First hole band in a continuum model of twisted bilayer MoTe₂ at 3°, with a 10 meV bias

Take a moiré period of 6.7 nm and a mass of 0.6 mₑ, rounded so that a wave p = (h, j), in reciprocal vectors 60° apart, costs 74|p|² = 74(h² + hj + j²) meV. Summing over g = (1, 0), (−1, 1), (0, −1), and with illustrative couplings, one valley's holes see −10 Σ cos(g·r + 145°) + 5 in layer 1 and −10 Σ cos(g·r − 145°) − 5 in layer 2. Tunnelling out of layer 2 multiplies by −9 Σ exp(iq·r), over q = (−1/3, −1/3), (2/3, −1/3), (−1/3, 2/3). Bloch vector k has p = k + G + K in layer 1 and k + G − K in layer 2, with K = (1/3, 1/3). G is any reciprocal vector. With bands E₁(k) ≤ E₂(k) ≤ …, bound the first one's width W and the gap Δ = min E₂ − max E₁, and test whether the band is topological.

Bounds not marked as approximate are rounded outwards (lower ones down, upper ones up), scaled squared distances up and margins down. Percentages and bounds on W and Δ come from the printed numbers.

The potential is at least −32.2 and the tunnelling at most 27 in norm, so H ≥ 74|p|² − 59.2. Using that on the waves beyond a cutoff, in the Schur complement, gives a lower matrix to set against Ritz's. At Γ and ±K, combine each wave with its turns by 120°, which takes (1, 0) to (−1, 1), and by 240°, weighted by 1, ωᵐ and ω²ᵐ, with ω = exp(2πi/3). H conserves this rotation index m, and the waves with |p|² ≤ 1/3 give these small matrices:

k | m | layer: diagonal entry | size of coupling | lowest level ≤ | with more waves
Γ | 0 | 1: 74/3 + 5 − 10 cos 145° ≈ 37.86; 2: 74/3 − 5 − 10 cos 145° ≈ 27.86 | 18 | 14.2 | [13.7, 13.8]
Γ | 1 | 1: 74/3 + 5 − 10 cos 265° ≈ 30.54; 2: 74/3 − 5 − 10 cos 265° ≈ 20.54 | 9 | 15.3 | [13.8, 13.9]
Γ | 2 | 1: 74/3 + 5 − 10 cos 25° ≈ 20.60; 2: 74/3 − 5 − 10 cos 25° ≈ 10.60 | 9 | 5.4 | [4.7, 4.8]
K | 0 | 1: 74/3 + 5 − 10 cos 145° ≈ 37.86; 2: −5 | 9√3 | −10.0 | [−11.3, −11.2]
K | 1 | 1: 74/3 + 5 − 10 cos 25° ≈ 20.604 | – | 20.7 | [16.7, 16.8]
K | 2 | 1: 74/3 + 5 − 10 cos 265° ≈ 30.54 | – | 30.6 | [26.3, 26.4]
−K | 0 | 1: 5; 2: 74/3 − 5 − 10 cos 145° ≈ 27.858 | 9√3 | −2.9 | [−3.9, −3.8]
−K | 1 | 2: 74/3 − 5 − 10 cos 25° ≈ 10.604 | – | 10.7 | [7.4, 7.5]
−K | 2 | 2: 74/3 − 5 − 10 cos 265° ≈ 20.54 | – | 20.6 | [17.5, 17.6]

In the whole zone |k| ≤ 1/√3, and one lower matrix serves for all levels below 18 if the omitted waves lie higher:

waves | omitted waves at least | upper − lower for E₁ and E₂ at the corners
24 | 74(√(13/3) − 1/√3)² − 59.2 ≈ 108 | up to about 0.16
42 | 74(√(19/3) − 1/√3)² − 59.2 ≈ 219 | up to about 0.0032

The rotations and a mirror with complex conjugation leave 1/6 of the zone, a triangle with corners Γ = (0, 0), K′ = (2/3, −1/3) and K = (1/3, 1/3) (K′ is equivalent to −K). Cut it into cells, and let μ ≤ E₁ be the lower matrix's least eigenvalue. For any point c, μ − 74|k − c|² is concave in k, so its least value at the corners bounds the whole cell. With rounded entries, four triangles give E₁ ≥ −12.4:

corners | μ there | c | 74 × squared distance to c | least difference
Γ, (1/3, −1/6), (1/6, 1/6) | 4.7, −0.8, −6.0 | (0.18, 0.14) | 5.8, 5.3, 0.1 | −6.1
(1/6, 1/6), (1/3, −1/6), K | −6.0, −0.8, −11.3 | (0.33, 0.23) | 3.1, 11.6, 0.9 | −12.4
(1/3, −1/6), (1/2, 0), K | −0.8, −6.7, −11.3 | (0.33, 0.23) | 11.6, 3.2, 0.9 | −12.4
(1/3, −1/6), K′, (1/2, 0) | −0.8, −3.9, −6.7 | (0.55, −0.09) | 5.2, 3.3, 0.5 | −7.2

From above, freeze each cell's lowest state at its centre. Its energy is convex in k, so the corners prove E₁ ≤ 8.0:

corners | frozen state's energy there
Γ, (1/6, −1/12), (1/6, 1/6) | 8.0, 4.3, −3.9
(1/6, −1/12), (1/3, −1/6), (1/6, 1/6) | 4.1, 2.0, −3.6
(1/6, 1/6), (1/3, −1/6), K | −5.7, 4.8, −10.3
(1/3, −1/6), K′, K | 2.0, 4.7, −5.0

E₂ is bounded from below like E₁, after adding to the lower matrix a large multiple of the projector on the centre's lowest state, which has rank one. Conversely, E₁ ≤ −11.276 at K, E₁ ≥ 4.745 at Γ and E₂ ≤ 4.998 at about (0.559, −0.117), found by the bisection below, so Δ ≤ 0.253 and W ≥ 16.021. The slack is the distance to that, as a share of it. Now bisect the worst cell repeatedly, each half keeping its parent's bound if that is better. Here the corner values and distances aren't rounded.

triangles, at most | min E₁ ≥ | max E₁ ≤ | min E₂ ≥ | W ≤ | slack | time
4 | −12.2 | 8.0 | 2.2 | 20.2 | 26% | 92 ms
16 | −11.279 | 4.761 | 3.646 | 16.040 | 0.12% | 0.4 s
64 | −11.279 | 4.761 | 4.964 | 16.040 | 0.12% | 0.9 s
256 | −11.279 | 4.761 | 4.996 | 16.040 | 0.12% | 3.3 s

So 16.021 ≤ W ≤ 16.040 and 0.235 ≤ Δ ≤ 0.253 meV. The band is isolated, with Δ/W ≥ 0.014, and has m = 2, 0 and 0 at Γ, K and −K. Up to sign, their sum is the Chern number modulo 3, so it isn't zero.

As the bias (half of which is added to layer 1, and half taken from the last layer) varies from its 10 meV, these are the lowest state's m and the least margin by which it lies below the next:

bias | Γ | K | −K
0 | 2, by 8.2 | 0, by 19 | 0, by 19
5 | 2, by 8.4 | 0, by 23 | 0, by 15
15 | 2, by 9.3 | 0, by 32 | 0, by 7.4
40 | 2, by 10 | 0, by 53 | 1, by 6.5
80 | 2, by 10 | 0, by 67 | 1, by 10

So bands 1 and 2 touch at −K between 15 and 40.